A bulk exciton with Rashba coupling in both bands

In effective atomic units, H = ½p² + 0.25(σ_xp_y − σ_yp_x) + 0.2(τ_xp_y − τ_yp_x) − 1/r describes the relative motion at zero total momentum, with Pauli matrices σ and τ for the two carriers and no exchange. Enclose E, the lowest level with J_z = L_z + (σ_z + τ_z)/2 = 0, even parity under x → −x combined with σ_xτ_x and even parity in z, in the 3D continuum.

Bounds are rounded outwards (lower ones down, upper ones up), and each ε up to which W ≥ 0 is proved is rounded down. Gaps and percentages come from the printed numbers.

The mirror parity makes the two helicities equal, so the couplings add. Without the attraction, H₀ has in this sector the lowest band ½p² − √((0.45p_y)² + (0.45p_x)²). Its minimum is at |p| = 0.45, where the energy is E₀ = −0.45²/2 = −0.10125. Below, a label (m, spin) stands for its normalized projection on the mirror sector, so that m = 0 with ↑↓ has the spinor (|↑↓⟩ + |↓↑⟩)/√2.

Absorbing the coupling into a matrix gauge field costs at most (0.2025 + 0.2025)/2, so the diamagnetic inequality gives E ≥ −0.5 − 0.2025 = −0.7025. Giving 0.34p² to the attraction puts its lowest level in this sector, n = 1, at −0.5/0.68. Then the band of H₀ − 0.34p² starts at −0.45²/0.64 = −81/256. Together, E ≥ −1.0518. From above, the trial function e^(−λr) with nℓ, m, spin = 1s, 0, ↑↓ has ⟨H⟩ = 0.5λ² − λ, and λ = 1 gives E ≤ −0.5.

To prove E ≥ ε, show that H − ε has no negative eigenvalue. For a share t of the kinetic energy, write H − ε = [t(p² + λ²)/2 − 1/r] + W. The bracket is diagonal in the Sturmians, which are Coulomb functions with the common exponent λ and ⟨1/r⟩ = 1. Its entries are tλn − 1, with n = radial nodes + ℓ + 1, so only the first few are negative. If W ≥ 0, then W ≥ WP(PWP)⁻¹PW for any projector P (Aronszajn), and with P on a few Sturmians that leaves a finite matrix. For one function φ, with w = ⟨s, Wφ⟩ on each Sturmian s, the determinant changes sign, so that one negative eigenvalue is lifted, if ⟨φ, Wφ⟩ + Σw²/(tλn − 1) < 0. Sturmians left out of a table have w = 0.

Take t = 0.63, λ = 1.2 and ε = −0.735. Then the band of H₀ − 0.315p² starts at −0.45²/0.74 = −81/296. That is at least ε + tλ²/2 = −0.2814, so W ≥ 0. For the single Sturmian φ with nℓ, m, spin = 1s, 0, ↑↓,
  Wφ = [0.444/r + 0.015 + 0.25(σ_xp_y − σ_yp_x) + 0.2(τ_xp_y − τ_yp_x)]φ.
The table has each operator's element between s and φ at λ = 1. By scaling, w is their sum with the weights 0.015/1.2 = 0.0125, 0.25 and 0.2, plus 0.444 for s = φ.
s (nℓ, m, spin) | overlap | σ_xp_y − σ_yp_x | τ_xp_y − τ_yp_x | w | tλn − 1 | w²/(tλn − 1)
1s, 0, ↑↓ | 1 | 0 | 0 | 0.4565 | −0.244 | −0.8541
2s, 0, ↑↓ | −√2/2 | 0 | 0 | −0.008839 | 0.512 | 1.5e-4
2p, 1, ↓↓ | 0 | −1 | −1 | −0.4500 | 0.512 | 0.3955
The last column and ⟨φ, Wφ⟩ = 0.4565 add up to −0.0020 < 0. That lifts the bracket's only negative entry, so E ≥ −0.735.

A mixture φ = Σ c·s does better, at t = 0.59, λ = 1.2 and ε = −0.68. Then the band of H₀ − 0.295p² starts at −0.45²/0.82 = −81/328. That covers ε + tλ²/2 = −0.2552. With ⟨X⟩ for ⟨s, Xφ⟩ at λ = 1.2,
  w = ⟨s, Wφ⟩ = 0.492·n·c − 0.04⟨1⟩ + 0.25⟨σ_xp_y − σ_yp_x⟩ + 0.2⟨τ_xp_y − τ_yp_x⟩.
s (nℓ, m, spin) | c | ⟨1⟩ | ⟨σ_xp_y − σ_yp_x⟩ | ⟨τ_xp_y − τ_yp_x⟩ | w | tλn − 1 | w²/(tλn − 1)
1s, 0, ↑↓ | 20 | 16.667 | −7.0000 | −7.0000 | 6.0233 | −0.292 | −124.25
2s, 0, ↑↓ | 0 | −10.7645 | 0 | 0 | 0.43058 | 0.416 | 0.446
2p, 1, ↓↓ | 7 | 11.6667 | −21.3938 | −21.3938 | −3.2059 | 0.416 | 24.706
3s, 0, ↑↓ | −1 | −2.50000 | 4.04145 | 4.04145 | 0.44265 | 1.124 | 0.174
3p, 1, ↓↓ | 0 | −5.8333 | 0 | 0 | 0.23333 | 1.124 | 0.0484
3d, 0, ↑↓ | 1 | 2.5000 | −5.7155 | −5.7155 | −1.1960 | 1.124 | 1.2726
4s, 0, ↑↓ | 0 | 1.4434 | 0 | 0 | −0.057736 | 1.832 | 0.00182
4p, 1, ↓↓ | 0 | 0 | 2.08394 | 2.08394 | 0.93777 | 1.832 | 0.480
4d, 0, ↑↓ | 0 | −1.0206 | 0 | 0 | 0.040824 | 1.832 | 9.10e-4
4f, 1, ↓↓ | 0 | 0 | −1.89737 | −1.89737 | −0.85382 | 1.832 | 0.398
Here Σ cw = 96.39 and the last column sums to −96.72. Their total is negative, so E ≥ −0.68.

Now P takes all Sturmians with n ≤ N. The upper bound is Rayleigh–Ritz's in the same shells, with its own λ, and both are checked in interval arithmetic.
N | functions | λ | t | lower | upper | gap/binding | seconds, given λ
1 | 1 | 1.2 | 0.63 | −0.735 | −0.50 | 0.41 | 0.007
2 | 3 | 1.2 | 0.59 | −0.6822 | −0.666 | 0.028 | 0.007
3 | 6 | 1.2 | 0.59 | −0.67735 | −0.6759 | 0.0025 | 0.007
5 | 15 | 1.2 | 0.59 | −0.6770160 | −0.6770109 | 8.9e-6 | 0.008
7 | 28 | 1.2 | 0.59 | −0.677014838 | −0.677014823 | 2.6e-8 | 0.009
The binding energy obeys 0.575764823 ≤ E₀ − E ≤ 0.575764838, and relative gaps use its lower end. The earlier lower bounds fall short of the best upper one by 4.4% (diamagnetic inequality), 65% (shared kinetic energy), 10% (one-function projection) and 0.52% (mixture).

Perturbation theory from −1/2 adds −0.2025 (ℓ = 1) at second order. Its total, −0.7025, is below the best lower bound by 4.4% of the binding energy.

At N = 3 and λ = 1.2, a small t leaves more Sturmians with tλn < 1, and a large t makes W ≥ 0 fail sooner:
t | 1/(tλ) | W ≥ 0 is proved up to ε = | lower
0.06 | 13.9 | −0.1510 | none found
0.1 | 8.33 | −0.1845 | none found
0.3 | 2.78 | −0.3607 | −0.6829
0.59 | 1.41 | −0.6718 | −0.67735
0.79 | 1.05 | −1.0510 | −1.052

The best Ritz function's moments (uncertified), with the first trial's in brackets, are ⟨1/r⟩ ≈ 1.03 (1.00), ⟨r⟩ ≈ 1.44 (1.50), ⟨σ_xp_y − σ_yp_x⟩ ≈ −0.713 (0), ⟨τ_xp_y − τ_yp_x⟩ ≈ −0.713 (0) and ⟨σ·τ⟩ ≈ 1.00 (1.00). The weights of ℓ = 0, 1 and 2 are 0.7843, 0.2068 and 0.0082, with the rest at higher ℓ.

Other levels, bounded the same way:
sector | level | lower | upper | level − E ≥ | ≤
J_z = 0, odd mirror parity, even in z | 1 | −0.50250 | −0.50249 | 0.17451 | 0.17453
J_z = 1, even in z | 1 | −0.60965 | −0.60963 | 0.06736 | 0.06739
J_z = 2, even in z | 1 | −0.29400 | −0.29399 | 0.38301 | 0.38303

The sector's lowest level of H + g(σ_xp_y − σ_yp_x) is concave in g, and its slope is the mean ⟨σ_xp_y − σ_yp_x⟩. So the chords between lower bounds at ±g and E ≤ −0.677014823 enclose that mean.
g | lower at g | lower at −g | mean ≥ | ≤
0.07 | −0.729686651 | −0.629959702 | −0.753 | −0.672
0.007 | −0.682036033 | −0.672049701 | −0.7174 | −0.7093
0.0008 | −0.677585860 | −0.676444549 | −0.71380 | −0.71284